Choosing moments to bound the energy of coumarin in the Hubbard model

The molecule is C₉H₆O₂, with the SMILES O=C1C=CC2=CC=CC=C2O1. Its 11 heavy atoms, numbered in that order, have one π orbital each, and the 12 bonds are 1–2–…–11, 2–11 and 5–10. The Hamiltonian is H = −t Σ hᵢⱼ + Σ εᵢnᵢ + U Σ nᵢ↑nᵢ↓, where hᵢⱼ = Σσ (c†ᵢσ cⱼσ + h.c.) hops along a bond. Here t = 1 and U = 3, so energies are in units of t. The site energy εᵢ is −1 on oxygen 1, −3.5 on oxygen 11, and 0 elsewhere.

E₀ is the lowest energy of this finite lattice model with 12 π electrons. Which of 10 families of constraints raise a lower bound on it most?

Bounds are rounded outwards (lower ones down, upper ones up). Unless stated otherwise, gaps and percentages come from the printed numbers.

The Hückel levels are −4.0734, −2.0565, −1.7798, −1.3523, −0.9187, −0.7322, 0.3967, 1.0465, 1.1407, 1.6251 and 2.2039, so 12 free electrons close a shell below a gap of 1.1289, at a total of −21.83. With the interaction, the best determinant found, which breaks spin symmetry with |n↑ − n↓| up to 0.61, gives E₀ ≤ −11.610, and a Lanczos vector of spin 0 over 213,444 determinants gives E₀ ≤ −12.810. Their difference, 1.200, serves as the correlation energy.

A ground state makes the matrix ⟨A†B⟩ positive semidefinite for A, B in any list of operators, and has ⟨A†(Σnᵢ − 12)⟩ = 0, so the least ⟨H⟩ under these conditions is a lower bound. The first list has 1, cᵢσ, nᵢ, nᵢ↑nᵢ↓, cᵢ↑cᵢ↓, the spins Sᵢ and their adjoints. Averaging over spin rotations leaves 407 unknown moments, and the bound is −18.489. No state has the optimal moments found. They make atom 2 empty, single and double with probabilities p₀ = 0.000, p₁ = 1.000 and p₂ = 0.000, for which Cauchy–Schwarz limits √(⟨h₁₂⟩² + ⟨h₂₃⟩² + ⟨h₂,₁₁⟩²) to √(8p₁)(√p₀ + √p₂) = 0.00, yet they have √(1.662² + 0.926² + 0.559²) = 1.98.

At atom 2 the equations of motion are
  [c₂↑, H] = −c₁↑ − c₃↑ − c₁₁↑ + 3n₂↓c₂↑,
  [n₂↓c₂↑, H] = 3n₂↓c₂↑ − (n₂↓c₁↑ − S⁻₂c₁↓ + c†₁↓c₂↑c₂↓) − (n₂↓c₃↑ − S⁻₂c₃↓ + c†₃↓c₂↑c₂↓) − (n₂↓c₁₁↑ − S⁻₂c₁₁↓ + c†₁₁↓c₂↑c₂↓).
They suggest some of these 10 candidates, each taken together with adjoints, spin-rotated images and i ↔ j:
- Hubbard operators: nᵢ↓cᵢ↑ on the 11 atoms
- singlet pairs: cᵢ↑cⱼ↓ − cᵢ↓cⱼ↑ on the 12 bonds
- triplet pairs: cᵢ↑cⱼ↑ on the 12 bonds
- spin-dressed electrons: Sᶻᵢcⱼ↑ + S⁻ᵢcⱼ↓ on the 12 bonds
- charge-dressed electrons: nᵢcⱼ↑ on the 12 bonds
- pair-dressed holes: c†ⱼ↓cᵢ↑cᵢ↓ on the 12 bonds
- exchange operators: Sᵢ·Sⱼ on the 12 bonds
- spin-dressed Hubbard operators: Sᶻᵢ(nⱼ↓ − ½)cⱼ↑ + S⁻ᵢ(nⱼ↑ − ½)cⱼ↓ on the 12 bonds
- two-site density matrices: ρ ⪰ 0 on the 12 bonds
- three-site density matrices: ρ ⪰ 0 on the 16 connected triples

Each round tries every candidate left. The table gives the share of the remaining gap that it closes, and the best is kept. A row ends when its family is kept, and too large means over 3500 moments. Nothing tried in round 5 reaches 2%, so we stop there. Figures for sets whose bounds aren't printed use unrounded values.

candidate | round 1 | round 2 | round 3 | round 4 | round 5
Hubbard operators | 88%
singlet pairs | 45% | 0% | 0% | 0% | <0.1%
triplet pairs | 0% | 0% | 0% | 0% | 0%
spin-dressed electrons | 0% | 56%
charge-dressed electrons | 57% | 22% | 9% | too large | too large
pair-dressed holes | 49% | 10% | 5% | too large | too large
exchange operators | 0% | 0% | 0% | 1% | 0%
spin-dressed Hubbard operators | 0% | 27% | 25%
two-site density matrices | 34% | 0.3% | 1% | 14% | 0%
three-site density matrices | 73% | 20% | 19% | 29%

round | added | moments | largest block | seconds for the kept set | E₀ ≥ | gap/correlation energy
1 | Hubbard operators | 572 | 22 | 0.3 | −13.467 | 55%
2 | spin-dressed electrons | 1252 | 46 | 1.7 | −13.102 | 24%
3 | spin-dressed Hubbard operators | 2268 | 70 | 6.8 | −13.029 | 18%
4 | three-site density matrices | 3068 | 70 | 18 | −12.966 | 13%

The spin-dressed electrons work together with the Hubbard operators: they raise the bound by under 0.001 in round 1, but by 0.365 in round 2. Once the Hubbard operators are in, the gain from three-site density matrices falls from 4.120 to 0.132. Leaving one family out of the final set multiplies its gap by 3.4 (Hubbard operators), 2.2 (spin-dressed electrons), 1.52 (spin-dressed Hubbard operators) and 1.40 (three-site density matrices).

Here are some uncertified moments of the optima found, beside the trial state's. Spin correlations are left out where the energy needn't fix them yet.

moment | round 1 | round 2 | round 4 | trial state
⟨n₁⟩ | 1.193 | 1.220 | 1.222 | 1.237
⟨n₂⟩ | 0.950 | 0.940 | 0.932 | 0.924
⟨n₃⟩ | 1.011 | 0.998 | 0.997 | 0.993
⟨n₄⟩ | 0.998 | 0.992 | 0.991 | 0.985
⟨n₅⟩ | 1.011 | 1.008 | 1.011 | 1.013
⟨n₁↑n₁↓⟩ | 0.225 | 0.256 | 0.261 | 0.277
⟨n₂↑n₂↓⟩ | 0.126 | 0.127 | 0.127 | 0.124
⟨n₃↑n₃↓⟩ | 0.112 | 0.124 | 0.131 | 0.132
⟨n₄↑n₄↓⟩ | 0.108 | 0.121 | 0.128 | 0.128
⟨n₅↑n₅↓⟩ | 0.142 | 0.154 | 0.164 | 0.171
⟨h₁₂⟩ | 1.361 | 1.401 | 1.406 | 1.455
⟨h₂₃⟩ | 0.946 | 0.874 | 0.849 | 0.784
⟨h₂,₁₁⟩ | 0.625 | 0.617 | 0.629 | 0.618
⟨h₃₄⟩ | 1.232 | 1.319 | 1.356 | 1.406
⟨h₄₅⟩ | 0.940 | 0.867 | 0.847 | 0.771
⟨S₁·S₂⟩ | – | −0.388 | −0.379 | −0.399
⟨S₂·S₃⟩ | – | −0.188 | −0.152 | −0.121
⟨S₂·S₁₁⟩ | – | −0.033 | −0.036 | −0.036
⟨S₃·S₄⟩ | – | −0.422 | −0.409 | −0.425

The mean occupations per one-electron orbital, each rounded on its own, are:

level | round 1 | round 2 | round 4 | trial state
−4.0734 | 1.990 | 1.982 | 1.982 | 1.982
−2.0565 | 1.942 | 1.924 | 1.931 | 1.917
−1.7798 | 1.891 | 1.888 | 1.885 | 1.883
−1.3523 | 1.840 | 1.848 | 1.854 | 1.853
−0.9187 | 1.782 | 1.821 | 1.833 | 1.855
−0.7322 | 1.570 | 1.680 | 1.698 | 1.752
0.3967 | 0.465 | 0.351 | 0.331 | 0.274
1.0465 | 0.203 | 0.175 | 0.172 | 0.145
1.1407 | 0.166 | 0.152 | 0.148 | 0.145
1.6251 | 0.096 | 0.106 | 0.101 | 0.114
2.2039 | 0.056 | 0.072 | 0.065 | 0.080

With the multipliers checked in interval arithmetic, the families kept give −12.966 ≤ E₀ ≤ −12.810.